Consistent marginals for the spin-(1, ½) Heisenberg comb with rhombic anisotropy

Each cell n ∈ ℤ has spins aₙ and bₙ of lengths 1 and ½ (ħ = 1), and

H = Σₙ [aₙ·aₙ₊₁ + aₙ·bₙ − [(aˣₙ)² − (aʸₙ)²]].

Bound the ground-state energy per cell, e, by requiring a cluster's density matrix to look translation invariant.

Gaps and percentages come from the printed, rounded numbers, unless stated otherwise.

On the consecutive sites a₁, b₁, a₂, b₂, a₃ (written a₁…a₃), sharing each term equally among its copies gives

K = (1/2) (a₁·a₂ + a₂·a₃ + a₁·b₁ + a₂·b₂) − (1/3) [(aˣ₁)² − (aʸ₁)² + (aˣ₂)² − (aʸ₂)² + (aˣ₃)² − (aʸ₃)²],

whose translates add up to H. The sectors of K begin at −2.423 for even parity of the number of steps down from all spins up and −2.519 for odd. So e ≥ −2.519 (bounds are verified and rounded outwards). Averaged over translations, the true state has the same reduced density matrix (marginal) on a₁b₁a₂ and a₂b₂a₃, and minimizing ⟨K⟩ under that condition raises the bound to −2.390. To see what matters, each row below requires one more operator to have the same mean on all its copies in the cluster. Each was picked for its gain and simplicity, from up to 13 tried at that step.

operator | copies' means in the previous optimal density matrix | e ≥ | part of the full gain so far | lost if only this row is dropped (from unrounded values)
(aˣₙ)² − (aʸₙ)² | 0.39, 0.34, 0.65 | −2.464 | 43% | 76%
aʸₙbʸₙ | −0.172, −0.094 | −2.437 | 64% | 0.8%
(aᶻₙ)²bˣₙaˣₙ₊₁ | 0.184, 0.237 | −2.425 | 73% | 18%
bᶻₙaᶻₙ₊₁ | 0.125, 0.188 | −2.417 | 79% | 13%
aʸₙaʸₙ₊₁ | −0.113, −0.179 | −2.410 | 84% | 7%
aₙ·bₙ | −0.754, −0.735 | −2.408 | 86% | 3%
aᶻₙaᶻₙ₊₁ | −0.358, −0.313 | −2.403 | 90% | 4%

The multipliers of these conditions add terms that cancel between translates. Rounded, they give the certificate

K′ = 0.5 a₁·a₂ + 0.5 a₂·a₃ + 0.1 a₁·b₁ + 0.9 a₂·b₂ − 0.1 [(aˣ₁)² − (aʸ₁)²] − [(aˣ₂)² − (aʸ₂)²] + 0.1 [(aˣ₃)² − (aʸ₃)²] + 0.5 aʸ₁bʸ₁ − 0.5 aʸ₂bʸ₂ − 0.5 (aᶻ₁)²bˣ₁aˣ₂ + 0.5 (aᶻ₂)²bˣ₂aˣ₃ − 0.4 bᶻ₁aᶻ₂ + 0.4 bᶻ₂aᶻ₃ + 0.3 aʸ₁aʸ₂ − 0.3 aʸ₂aʸ₃ − 0.2 aᶻ₁aᶻ₂ + 0.2 aᶻ₂aᶻ₃.

The sectors of K′ begin at −2.407 for even parity and −2.409 for odd. So e ≥ −2.409. The last row's −2.403 uses the multipliers before rounding, and the full −2.390 uses all the conditions, in separate certificates.

Matrix-product states of bond dimension χ give e ≤ −2.312 (χ = 2), −2.333 (χ = 4) and −2.335 (χ = 8 to 32). The best product state found has −2.050, so the correlation energy is about 0.285. The table's three lower bounds impose no condition, equal means for the terms of H, and equal marginals. The gap from the third to −2.335 is given relative to the correlation energy.

best cluster tried of each length | states | no condition | terms of H | marginals | gap | time
a₁b₁a₂ | 18 | −2.686 | −2.675 | −2.674 | 119% | 0.4 s
a₁…b₂ | 36 | −2.674 | −2.674 | −2.674 | 119% | 0.03 s
a₁…a₃ | 108 | −2.519 | −2.435 | −2.390 | 19% | 0.08 s
a₁…b₃ | 216 | −2.442 | −2.408 | −2.376 | 14% | 0.4 s
b₁…b₄ | 432 | −2.442 | −2.408 | −2.361 | 9.1% | 3 s

Hence −2.361 ≤ e ≤ −2.335. The lower bound comes from the marginals on b₁…b₄, by a separate certificate that is not printed. On b₁…b₄, operators outside H close 64% of the gap left at −2.408.

uncertified mean | optimum on 5 spins | on 7 | trial state
aₙ·aₙ₊₁ | −1.203 | −1.176 | −1.145
aₙ·bₙ | −0.743 | −0.733 | −0.716
(aˣₙ)² − (aʸₙ)² | 0.443 | 0.451 | 0.475
aʸₙbʸₙ | −0.137 | −0.130 | −0.119
(aᶻₙ)²bˣₙaˣₙ₊₁ | 0.210 | 0.216 | 0.239
bᶻₙaᶻₙ₊₁ | 0.128 | 0.092 | 0.047
aʸₙaʸₙ₊₁ | −0.146 | −0.139 | −0.130
aᶻₙaᶻₙ₊₁ | −0.330 | −0.287 | −0.212

The optimum has entropy 1.10 bits on a₁…a₃ but 1.65 on a₁b₁a₂, a drop that no translation-invariant state can have. On b₁…b₄ the drop is 0.44 bits.

With coefficient g on O = (aˣₙ)² − (aʸₙ)², equal marginals within a₁…b₃ and freshly optimized trial states with χ ≤ 16 give:

g | e ≥ | e ≤ | product state | gap | ⟨O⟩ at the optimum | in the trial state
−0.25 | −2.156 | −2.055 | −1.628 | 24% | 0.133 | 0.231
−0.5 | −2.204 | −2.128 | −1.762 | 21% | 0.251 | 0.342
−1 | −2.376 | −2.335 | −2.050 | 14% | 0.425 | 0.475
−1.5 | −2.622 | −2.597 | −2.362 | 11% | 0.555 | 0.567
−2 | −2.921 | −2.899 | −2.698 | 11% | 0.637 | 0.642